Closed-form bounds for a benzenoid C₂₉H₁₅ radical of eight rings in the Hubbard model

The molecule is C₂₉H₁₅, with the SMILES [CH]1C=Cc2c3cccc4c5ccccc5c5cc6cccc7cc1c2c(c76)c5c34. Its 29 carbons, numbered in that order, have one π orbital each, and the 36 bonds are 1–2–…–27, 28–29, 1–24, 4–25, 5–29, 9–29, 10–15, 16–28, 18–27, 22–27 and 26–28. The Hamiltonian is H = −t Σ hᵢⱼ + U Σ nᵢ↑nᵢ↓, where hᵢⱼ = Σσ (c†ᵢσ cⱼσ + h.c.) hops along a bond. Here t = 1 and U = 4, so energies are in units of t.

We bracket E₀, the lowest energy of this finite lattice model with 29 π electrons, from the bond graph and its spectrum. Working figures are rounded, while bounds come from interval arithmetic.

Bounds are rounded outwards (lower ones down, upper ones up), and working figures to the nearest. Gaps and percentages come from the printed bounds.

The graph is bipartite, with the 15 atoms 1, 3, 5, 7, 9, 11, 13, 15, 17, 19, 21, 23, 25, 27 and 28 on one sublattice and 14 on the other, so by Lieb's theorem the ground state has spin 1/2. Its adjacency matrix A has one zero eigenvalue, and the others are ±x, where y = x² solves y¹⁴ − 36y¹³ + 573y¹² − … + 3914 = 0. So x = 2.6935, 2.3514, 2.2173, 1.9262, 1.7972, 1.5687, 1.4402, 1.2594, 1.2539, 1 (twice), 0.9133, 0.7387 and 0.5347. Dropping the repulsion gives E₀ ≥ −2Σx ≥ −41.390.

At half filling the repulsion equals 2Σ(nᵢ − 1)². Give each atom all of its repulsion and half of each hop. Its d neighbours act as one orbital with hopping √d/2, so that star's lowest energy is 1 − √(1 + d). With 15 of degree 2 and 14 of degree 3, E₀ ≥ −15×0.7321 − 14×1.0000 = −24.9815.

Langer and Mattis's bound splits H − 29 by spin, into two copies of Tσ + Σsᵢ(nᵢσ − ½), where Tσ is one spin's hopping and sᵢ = 2nᵢ,−σ − 1 = ±1 is conserved. With s the diagonal matrix of those signs, each is at least −½tr√(A² + 1 − (As + sA)). Changing sign on one sublattice reverses only the last term, so by concavity it can be dropped:
E₀ ≥ 29 − tr√(A² + 1) ≈ 29 − 2(2.8731 + 2.5552 + 2.4324 + 2.1703 + 2.0567 + 1.8603 + 1.7533 + 1.6081 + 1.6038 + 2×1.4142 + 1.3543 + 1.2433 + 1.1340) − 1 = −22.9464, and the certified bound is E₀ ≥ −22.947.

Counting closed walks avoids the eigenvalues. From tr A² = 72, Jensen's inequality gives E₀ ≥ 29 − 29√(72/29 + 1) ≥ −25.121. The graph has 36 bonds, 57 two-bond paths, 93 three-bond paths, 14 three-armed stars and eight 6-cycles, so tr A⁴ = 2×36 + 4×57 = 300 and tr A⁶ = 2×36 + 12×57 + 6×93 + 12×14 + 12×8 = 1578. The Gauss rule with these moments of y = x² has nodes at the roots of 586y² − 4027y + 3936, 1.180 and 5.692, with weights 20.627 and 8.373. It can only overestimate √(y + 1), whose fourth derivative is negative, so E₀ ≥ −23.116, which recovers 92% of the 2.174 that Jensen lost.

For upper bounds, let the two spins fill the negative levels of −A with opposite staggered potentials ±Δ. At Δ = 1.4, with ω = √(x² + Δ²), each eigenvalue ±x contributes −x²/ω to the hopping energy and Δ/ω to the total staggered moment.

x | eigenvalues | ω | x²/ω | Δ/ω
2.6935 | 2 | 3.0356 | 2.3900 | 0.4612
2.3514 | 2 | 2.7366 | 2.0204 | 0.5116
2.2173 | 2 | 2.6223 | 1.8749 | 0.5339
1.9262 | 2 | 2.3812 | 1.5581 | 0.5879
1.7972 | 2 | 2.2781 | 1.4178 | 0.6145
1.5687 | 2 | 2.1026 | 1.1704 | 0.6658
1.4402 | 2 | 2.0085 | 1.0327 | 0.6970
1.2594 | 2 | 1.8831 | 0.8423 | 0.7435
1.2539 | 2 | 1.8794 | 0.8366 | 0.7449
1.0000 | 4 | 1.7205 | 0.5812 | 0.8137
0.9133 | 2 | 1.6716 | 0.4990 | 0.8375
0.7387 | 2 | 1.5829 | 0.3447 | 0.8845
0.5347 | 2 | 1.4986 | 0.1908 | 0.9342
0.0000 | 1 | 1.4000 | 0.0000 | 1.0000

The hopping energy is −30.6802, and the moment per atom is m = 0.71337. Each atom's double occupancy is (1 − mᵢ²)/4, and uneven moments only lower the total, so this spin-density wave's repulsion is at most 29(1 − m²) ≈ 14.2420, and E₀ ≤ −16.438. A self-consistent unrestricted determinant reaches −16.486, with |n↑ − n↓| = 0.78 (23), 0.77 (1, 3, 6, 8, 17, 19, 21), 0.76 (2, 7, 11, 12, 13, 14, 20), 0.68 (4, 5, 9, 10, 15, 16) and 0.67 (18, 22, 24, 25, 26, 27, 28, 29) on the atoms in brackets.

A product of singlets puts the six-electron ground state on the hexagons {1, 2, 3, 4, 24, 25}, {5, 6, 7, 8, 9, 29}, {10, 11, 12, 13, 14, 15} and {16, 17, 18, 26, 27, 28} (at most −3.6687 each) and the two-electron one on 20–21 and 22–23 (2 − √8 = −0.8284 each), and leaves one electron on atom 19. The other 10 bonds average to zero, so E₀ ≤ −16.331.

With the unrestricted determinant, −22.947 ≤ E₀ ≤ −16.486, a gap of 39% of that state's binding energy from separate atoms. Redoing the closed-form constructions at other U gives:

U | E₀ ≥ | ≤ spin-density wave | ≤ product of singlets | gap to the best of these
0.5 | −38.069 | −37.768 | −32.631 | 0.80%
1 | −35.099 | −34.150 | −29.527 | 2.8%
2 | −30.099 | −26.967 | −24.109 | 12%
8 | −14.994 | −8.776 | −9.136 | 64%
16 | −8.493 | −4.470 | −4.733 | 79%